The hyperfine ground state of a vacancy with 18 nuclei

A spin 1, S₁, has H = Σ A S₁·I (model values, MHz) with 6 × ¹⁴N (I = 1, A = 8), 6 × ¹⁴N (I = 1, A = 2), 3 × ¹⁴N (I = 1, A = 1) and 3 × ¹⁴N (I = 1, A = −12). Bound the lowest energy E₀.

Bounds are rounded outwards (lower ones down, upper ones up), term by term in the sums for δ. Errors come from the printed bounds.

E₀ is at least the sum of the minima of H's parts, and for spins a ≤ b a dot product lies between −a(b+1) and ab. Nucleus by nucleus, E₀ ≥ −6×8×1×(1 + 1) − 6×2×1×(1 + 1) − 3×1×1×(1 + 1) − 3×12×1×1 = −162.

Call the groups' total spins S₂ to S₅. A star of bonds has no sign problem, so by Perron–Frobenius the ground state has each at its largest size, K = 6×1 = 6 for S₂, 6×1 = 6 for S₃, 3×1 = 3 for S₄ and 3×1 = 3 for S₅. Lieb–Mattis gives its total spin, S = |6 + 6 + 3 − 3 − 1| = 11. The collinear state gives E₀ ≤ −1×(8×6 + 2×6 + 1×3 + 12×3) = −99, and group by group E₀ ≥ −8×1×(6 + 1) − 2×1×(6 + 1) − 1×1×(3 + 1) − 12×1×3 = −110.

Slice the couplings into nested layers, each with one coupling to a sum of spins S(…):
  6 S₁·S₂ ≥ −6×1×(6 + 1) = −42
  S₁·S(2,3) ≥ −1×1×(12 + 1) = −13
  S₁·S(2,3,4) ≥ −1×1×(15 + 1) = −16
  −12 S₁·S₅ ≥ −12×1×3 = −36
So E₀ ≥ −107.

The negative couplings give at least −36, and the positive ones can be treated better. Split S₁ into 2 spins 1/2, and minimize each alone. For spin 1/2 and A > 0 the ground state has every group up and the central spin down, mixed with single flip-flops. Its energy is −ΣAK/2 − δ, where the secular equation reads δ = Σ A²K/(2ΣAK + 2δ − A). Here 2ΣAK = 126 and A²K = 8²×6 = 384, 2²×6 = 24, 1²×3 = 3. The right side falls with δ, so upper and lower bounds alternate, starting from half the largest A:
  δ ≤ 4 gives δ ≥ 384/126 + 24/132 + 3/133 ≥ 3.047 + 0.181 + 0.022 = 3.25
  δ ≥ 3.25 gives δ ≤ 384/124.5 + 24/130.5 + 3/131.5 ≤ 3.085 + 0.184 + 0.023 = 3.292
  δ ≤ 3.292 gives δ ≥ 384/124.584 + 24/130.584 + 3/131.584 ≥ 3.0822 + 0.1837 + 0.0227 = 3.2886
  δ ≥ 3.2886 gives δ ≤ 384/124.5772 + 24/130.5772 + 3/131.5772 ≤ 3.0825 + 0.1838 + 0.0229 = 3.2892
So E₀ ≥ −36 − 2×(126/4 + 3.2892) = −105.5784.

From above, couple spins of sizes a and b to c (a ⊗ b → c), step by step. In a coupled state Sᵢ acts as gᵢS(X) (projection theorem), with g = 1 at first. Joining X to Y adds the energy G times the product S(X)·S(Y), where G = Σ A gᵢgⱼ over the bonds between them:
  Align S(1,5) to 4: g = 1/4 for spin 1 and 3/4 for spin 3, inner bonds −12×3 = −36.
  Align S(2,3) to 12: g = 1/2.
  S(1,5) with S(2,3), 4 ⊗ 12 → 8: product (72 − 20 − 156)/2 = −52, G = 8×(1/4)×(1/2) + 2×(1/4)×(1/2) = 1.25, energy −65; g scales by (20 − 52)/72 = −4/9 and 13/9.
  S(1,2,3,5) with S₄, 8 ⊗ 3 → 11: product (132 − 72 − 12)/2 = 24, G = 1×(−1/9) = −1/9, energy −8/3.
So E₀ ≤ −36 − 65 − 8/3 = −311/3, with S = 11.

Diagonalizing 359 states certifies −105.205 ≤ E₀ ≤ −105.204 MHz. Measured from the upper end, and relative to the 6.204 that it gains below the collinear state, the errors are 915% for nuclei, 77% for groups, 29% for layers, 6.0% for δ and 25% for the coupled state. At total Sᶻ = 11, ⟨Sᶻ⟩ ≈ −0.875 for S₁, 5.625 for S₂, 5.931 for S₃, 2.989 for S₄ and −2.670 for S₅.